An electron in a hexagonal nanocrystal with 19 facets

In nm, the crystal is cut out by x ≤ 3, z ≤ 3, 2x − z ≤ 6 and 2x + z ≤ 7, with their images under rotations by 60° about z. Bound the lowest eigenvalue λ of the continuum −∇² with hard walls, and the confinement energy 38.1λ/m meV for an effective mass of m = 0.04 electron masses.

Bounds are rounded outwards (lower ones down, upper ones up). Gaps, percentages and energies in meV come from the printed bounds.

facet | copies | corners | area | distance from (0, 0, 1/2) | copies×area/distance
x = 3 | 6 | (3, −√3, 0), (3, √3, 0), (3, √3, 1), (3, −√3, 1) | 2√3 | 3 | 4√3
z = 3 | 1 | (−2, −2√3/3, 3), (0, −4√3/3, 3), (2, −2√3/3, 3), (2, 2√3/3, 3), (0, 4√3/3, 3), (−2, 2√3/3, 3) | 8√3 | 5/2 | 16√3/5
2x − z = 6 | 6 | (0, 0, −6), (3, √3, 0), (3, −√3, 0) | 3√15 | 13√5/10 | 180√3/13
2x + z = 7 | 6 | (3, −√3, 1), (3, √3, 1), (2, 2√3/3, 3), (2, −2√3/3, 3) | 5√15/3 | 13√5/10 | 100√3/13

The volume is 12√3 + 20√3/3 + 39√3 + 65√3/3 = 238√3/3, and a ball of that volume has a lower level (Faber–Krahn), so λ ≥ 0.9631. A trial state that is constant on scaled copies of the surface gives λ ≤ π²Σ(area/distance)/(3×volume) ≈ π²×49.776/(3×137.41), at most 1.192.

The section at height z has the area S = 18√3 + 6√3 z + √3 z²/2 for −6 ≤ z ≤ 0, 18√3 for 0 ≤ z ≤ 1 and 49√3/2 − 7√3 z + √3 z²/2 for 1 ≤ z ≤ 3. By Faber–Krahn in the plane it costs at least V = (2.4048255…)²π/S, so the lowest level of −f″ + Vf is a lower bound. With each slab's least V, integrate −f″ + Vf = 0.929f downwards from f(3) = 0:

down to z | largest S | V ≥ | −f′/f
2.5 | 17.54 | 1.03 | 2.02
2 | 21.65 | 0.839 | 0.978
1.5 | 26.20 | 0.693 | 0.572
1 | 31.18 | 0.582 | 0.304
0.5 | 31.18 | 0.582 | 0.108
0 | 31.18 | 0.582 | −0.067
−0.5 | 31.18 | 0.582 | −0.254
−1 | 26.20 | 0.693 | −0.430
−1.5 | 21.65 | 0.839 | −0.607
−2 | 17.54 | 1.03 | −0.797
−2.5 | 13.86 | 1.31 | −0.999
−3 | 10.61 | 1.71 | −1.19
−3.5 | 7.794 | 2.33 | −1.20
−4 | 5.413 | 3.35 | −0.383
−4.5 | 3.464 | 5.24 | 1.44
−5 | 1.949 | 9.32 | 2.79
−5.5 | 0.8660 | 20.9 | 4.45
−6 | 0.2165 | 83.9 | 9.11

With no node, λ ≥ 0.929. Among states even under x → −x and y → −y, Liu's Crouzeix–Raviart bound (12030 faces) puts the first two levels above 0.956 and 1.7. Given the second, Lehmann–Goerisch turns each Ritz upper bound into a lower one, here with polynomials on 77 tetrahedra:

degree | functions | lower | upper | gap/upper | time
2 | 86 | 0.990 | 1.064 | 7.0% | 20 ms
3 | 308 | 1.0323 | 1.0345 | 0.21% | 40 ms
4 | 752 | 1.03337 | 1.03385 | 0.046% | 90 ms
6 | 2614 | 1.033644 | 1.033713 | 0.0067% | 0.7 s

With 1.033644 ≤ λ ≤ 1.033713, the energy is 984.545 to 984.612 meV, of which Faber–Krahn proves 93% and the slices 90%. The lowest level that is odd under x → −x lies in [2.1351, 2.1384], by the same method, so it is 1049.0 to 1052.3 meV higher.